Stability against breakup of a biexciton with hole mass 1 and electron masses 10 and 2

Four point charges move in continuous three-dimensional space, with H = Σ pᵢ²/2mᵢ + Σᵢ<ⱼ qᵢqⱼ/rᵢⱼ and ħ = 1. Particles 1 to 4 have charges −1, −1, +1, +1 and masses 10, 2, 1, 1. E is the bottom of the spectrum, at zero total momentum, with identical particles symmetric in space. Labels such as 13 name groups of particles. Is there a bound state, and by how much?

All bounds are rounded outwards (lower ones down, upper ones up), with T and the required −V rounded up. Percentages come from the printed numbers and, except the first trial function's, are rounded down.

By the HVZ theorem the continuum starts at the lowest breakup into two fragments. A trial energy proves binding only against lower bounds on those. A fragment with no attraction counts as 0, and a pair with attraction −g/r and ν = 1/mᵢ + 1/mⱼ has −g²/(2ν). Triples are bounded below by a verified local energy (Barta) or by their pairs. Upper bounds come from Gaussians or from their own breakups. Rounded outwards:
13, 14: g = 1, ν = 1.1, energy [−0.45455, −0.45454]
23, 24: g = 1, ν = 1.5, energy [−0.33334, −0.33333]
123, 124: [−0.45639, −0.45454], not shown to be below its pair 13
134: [−0.47997, −0.47748], at least 5.0% below its pair 13
234: [−0.35044, −0.34837], at least 4.5% below its pair 23

The breakups, up to symmetry, are:
fragments | their charges | energy
13 + 24 | 0, 0 | [−0.78789, −0.78787]
134 + 2 | +1, −1 | [−0.47997, −0.47748]
123 + 4 | −1, +1 | [−0.45639, −0.45454]
234 + 1 | +1, −1 | [−0.35044, −0.34837]
12 + 34 | −2, +2 | 0
The lowest is 13 + 24.

A first trial function is exp(−Σ aᵢⱼrᵢⱼ²), with a₁₃ = a₁₄ = 0.10, a₂₃ = a₂₄ = 0.051 and the rest zero. Its kinetic energy is (3/2)Σaν ≈ (3/2)(2 × 0.10 × 1.1 + 2 × 0.051 × 1.5) ≈ 0.560. Each ⟨1/r⟩ is √(8/(πΩ)), where Ω is the pair's resistance in a network of conductances aᵢⱼ: Ω₁₂ = 14.80, Ω₁₃ = Ω₁₄ = 8.311, Ω₂₃ = Ω₂₄ = 13.12, Ω₃₄ = 13.25. The potential energy is 0.4148 − 2 × 0.5535 − 2 × 0.4406 + 0.4384 ≈ −1.135. The total, about −0.575, is 27% short of −0.78789.

Sums of such Gaussians, symmetrized and with every aᵢⱼ locally optimized as a random search adds terms, under a growing cap on their widths, give in ball arithmetic the upper bounds U. Margins are relative, and rounded down.
Gaussians | U | margin below −0.78789 | seconds
1 | −0.675 | −14.4% | 0.03
3 | −0.775 | −1.64% | 0.06
8 | −0.814 | 3.31% | 0.2
20 | −0.82559 | 4.78% | 0.9
60 | −0.82801 | 5.09% | 2.6
200 | −0.82822 | 5.11% | 12

U first passes −0.78789 with eight Gaussians. The system is bound, by at least 0.0403. A separate comparison with the clamped-nuclei curve of H₂ gives E ≥ −0.9442, so the binding energy is at most 0.157.

In the last trial state (⟨1/r⟩ is rounded so as to raise the energy, and ⟨r⟩ is uncertified):
pairs | qᵢqⱼ | ⟨1/r⟩ | ⟨r⟩ | ⟨r⟩ of the pair alone
12 | +1 | 0.39185 | 3.18 | –
13, 14 | −1 | 0.68025 | 2.39 | 1.65
23, 24 | −1 | 0.53088 | 2.84 | 2.25
34 | +1 | 0.37400 | 3.51 | –
Its potential energy is thus V ≤ −1.6564, and its kinetic energy is found to be T ≤ 0.49256/m₁ + 0.25463/m₂ + 0.32583/m₃ + 0.32583/m₄. For other masses the same state, best dilated, gives E ≤ −V²/(4T). That proves binding if it's below each breakup whose fragments don't have opposite charges, since a 1/r tail binds any that do. For example:
change | T | E ≤ | those breakups ≥ | verdict
m₁ × 0.8 | 0.84055 | −0.8160 | −0.7778 (13 + 24) | bound
m₁ × 1.25 | 0.81838 | −0.8381 | −0.7963 (13 + 24) | bound
m₂ × 0.8 | 0.86006 | −0.7975 | −0.7623 (13 + 24) | bound
m₂ × 1.25 | 0.80277 | −0.8544 | −0.8117 (13 + 24) | bound
m₃ × 0.8 | 0.90969 | −0.7540 | −0.7403 (14 + 23) | bound
m₃ × 1.25 | 0.76307 | −0.8988 | −0.8889 (13 + 24) | bound
m₃ and m₄ × 0.8 | 0.99115 | −0.6920 | −0.6561 (13 + 24) | bound
m₃ and m₄ × 1.25 | 0.69790 | −0.9828 | −0.9402 (13 + 24) | bound
At the original masses it's enough that −V ≥ 1.6157 > √(4 × 0.82824 × 0.78789). The repulsions add up to at most 0.7659 and can only raise thresholds, so they could all be 5.3% stronger.

Suppose that only one level of the trial state's symmetry lay below ρ = −0.78789, which isn't proved. With the state's variance of 0.0132 and ρ − U ≥ 0.0403, Temple's inequality would give E ≥ −0.8282223 − 0.0132/0.0403 ≥ −1.156, no better than −0.9442. A further calculation, which weights the residual by the inverse kinetic energy (Lehmann and Goerisch), would give −0.828591. Without the hypothesis, this shows only that some level lies between that value and ρ.